The magnetic field that flips a spin in a two-electron centre of charge 18 with g = 4

In atomic units and in the continuum, two electrons with g-factor 4 have H = Σ ((pᵢ + B × rᵢ/2)²/2 − 18/rᵢ + 2B·sᵢ) + 1/r₁₂. Bound B*, the infimum of the field strengths at which the lowest triplet is below the lowest singlet.

Final and intermediate bounds are rounded outwards (lower ones down, upper ones up), with their coefficients rounded in the safe direction. Gaps come from the printed bounds.

1. Triplets from below. Drop the repulsion, so that a triplet fills two different orbitals. With m the angular momentum along B and ρ the distance from that axis, the field adds mB/2 + B²ρ²/8, so levels with m = 0 can only rise. For m ≠ 0, (m² − 1)/ρ² + B²ρ²/4 ≥ B√(m² − 1) ≥ B(|m| − 1) gives (m/ρ + Bρ/2)² ≥ 1/ρ² − B, so those lie at most B/2 below the field-free 2p level. The two lowest orbitals are at least −162 and −81/2 − B/2, and with their spins a triplet has at least −405/2 − 5B/2.

2. A singlet. Two electrons in e^(−17.7r) repel by 5·17.7/8 and have ⟨ρ²⟩ = 2/17.7², so their energy is 17.7² − (36 − 5/8)·17.7 + B²/(2·17.7²) ≤ −312.8 + 0.00160B². Since −312.8 + 0.00160·42.9² ≤ −405/2 − (5/2)·42.9, no triplet is lower up to B = 42.9.

3. Singlets from below. By the diamagnetic inequality, no singlet lies below the field-free ground state. There the repulsion is at least 1/⟨r₁₂⟩ = 288/35 times the projector on the bare 1s² (Bazley), and the next bare level is 243/2 higher. That gives −324 + min(288/35, 243/2) ≥ −315.8.

4. A triplet at B = 58. e^(−18r) has 18²/2 − 18·18 + 58²/(4·18²) ≤ −159.40, and (x − iy)e^(−12r), with ⟨ρ²⟩ = 6/12², has 12²/2 − 18·12/2 − 58/2 + 3·58²/(4·12²) ≤ −47.47. They are orthogonal and exchange only lowers their determinant, so by Newton's theorem they repel by at most the second's ⟨1/r⟩ = 12/2. With both spins down the total is at most −159.40 − 47.47 + 6 − 116 = −316.87 < −315.8, below every singlet.

Result: 42.9 ≤ B* ≤ 58. The gap is 26.0% of the upper bound, 58.

Second case. Two electrons with g-factor 6 have H = Σ ((pᵢ + B × rᵢ/2)²/2 − 18/rᵢ + 3B·sᵢ) + 1/r₁₂.

1. Triplets from below. The two lowest orbitals are at least −162 and −81/2 − B/2, and with their spins a triplet has at least −405/2 − 7B/2.

2. A singlet. Two electrons in e^(−17.7r) repel by 5·17.7/8 and have ⟨ρ²⟩ = 2/17.7², so their energy is 17.7² − (36 − 5/8)·17.7 + B²/(2·17.7²) ≤ −312.8 + 0.00160B². Since −312.8 + 0.00160·31.0² ≤ −405/2 − (7/2)·31.0, no triplet is lower up to B = 31.0.

3. Singlets from below. As in the last case.

4. A triplet at B = 38. e^(−18r) has 18²/2 − 18·18 + 38²/(4·18²) ≤ −160.88, and (x − iy)e^(−10r), with ⟨ρ²⟩ = 6/10², has 10²/2 − 18·10/2 − 38/2 + 3·38²/(4·10²) ≤ −48.17. They are orthogonal and exchange only lowers their determinant, so by Newton's theorem they repel by at most the second's ⟨1/r⟩ = 10/2. With both spins down the total is at most −160.88 − 48.17 + 5 − 114 = −318.05 < −315.8, below every singlet.

Result: 31.0 ≤ B* ≤ 38. The gap is 18.4% of the upper bound, 38.

Third case. Two electrons with g-factor 10 have H = Σ ((pᵢ + B × rᵢ/2)²/2 − 18/rᵢ + 5B·sᵢ) + 1/r₁₂.

1. Triplets from below. The two lowest orbitals are at least −162 and −81/2 − B/2, and with their spins a triplet has at least −405/2 − 11B/2.

2. A singlet. Two electrons in e^(−17.7r) repel by 5·17.7/8 and have ⟨ρ²⟩ = 2/17.7², so their energy is 17.7² − (36 − 5/8)·17.7 + B²/(2·17.7²) ≤ −312.8 + 0.00160B². Since −312.8 + 0.00160·19.9² ≤ −405/2 − (11/2)·19.9, no triplet is lower up to B = 19.9.

3. Singlets from below. As in the last case.

4. A triplet at B = 23. e^(−18r) has 18²/2 − 18·18 + 23²/(4·18²) ≤ −161.59, and (x − iy)e^(−9r), with ⟨ρ²⟩ = 6/9², has 9²/2 − 18·9/2 − 23/2 + 3·23²/(4·9²) ≤ −47.10. They are orthogonal and exchange only lowers their determinant, so by Newton's theorem they repel by at most the second's ⟨1/r⟩ = 9/2. With both spins down the total is at most −161.59 − 47.10 + 4.5 − 115 = −319.19 < −315.8, below every singlet.

Result: 19.9 ≤ B* ≤ 23. The gap is 13.5% of the upper bound, 23.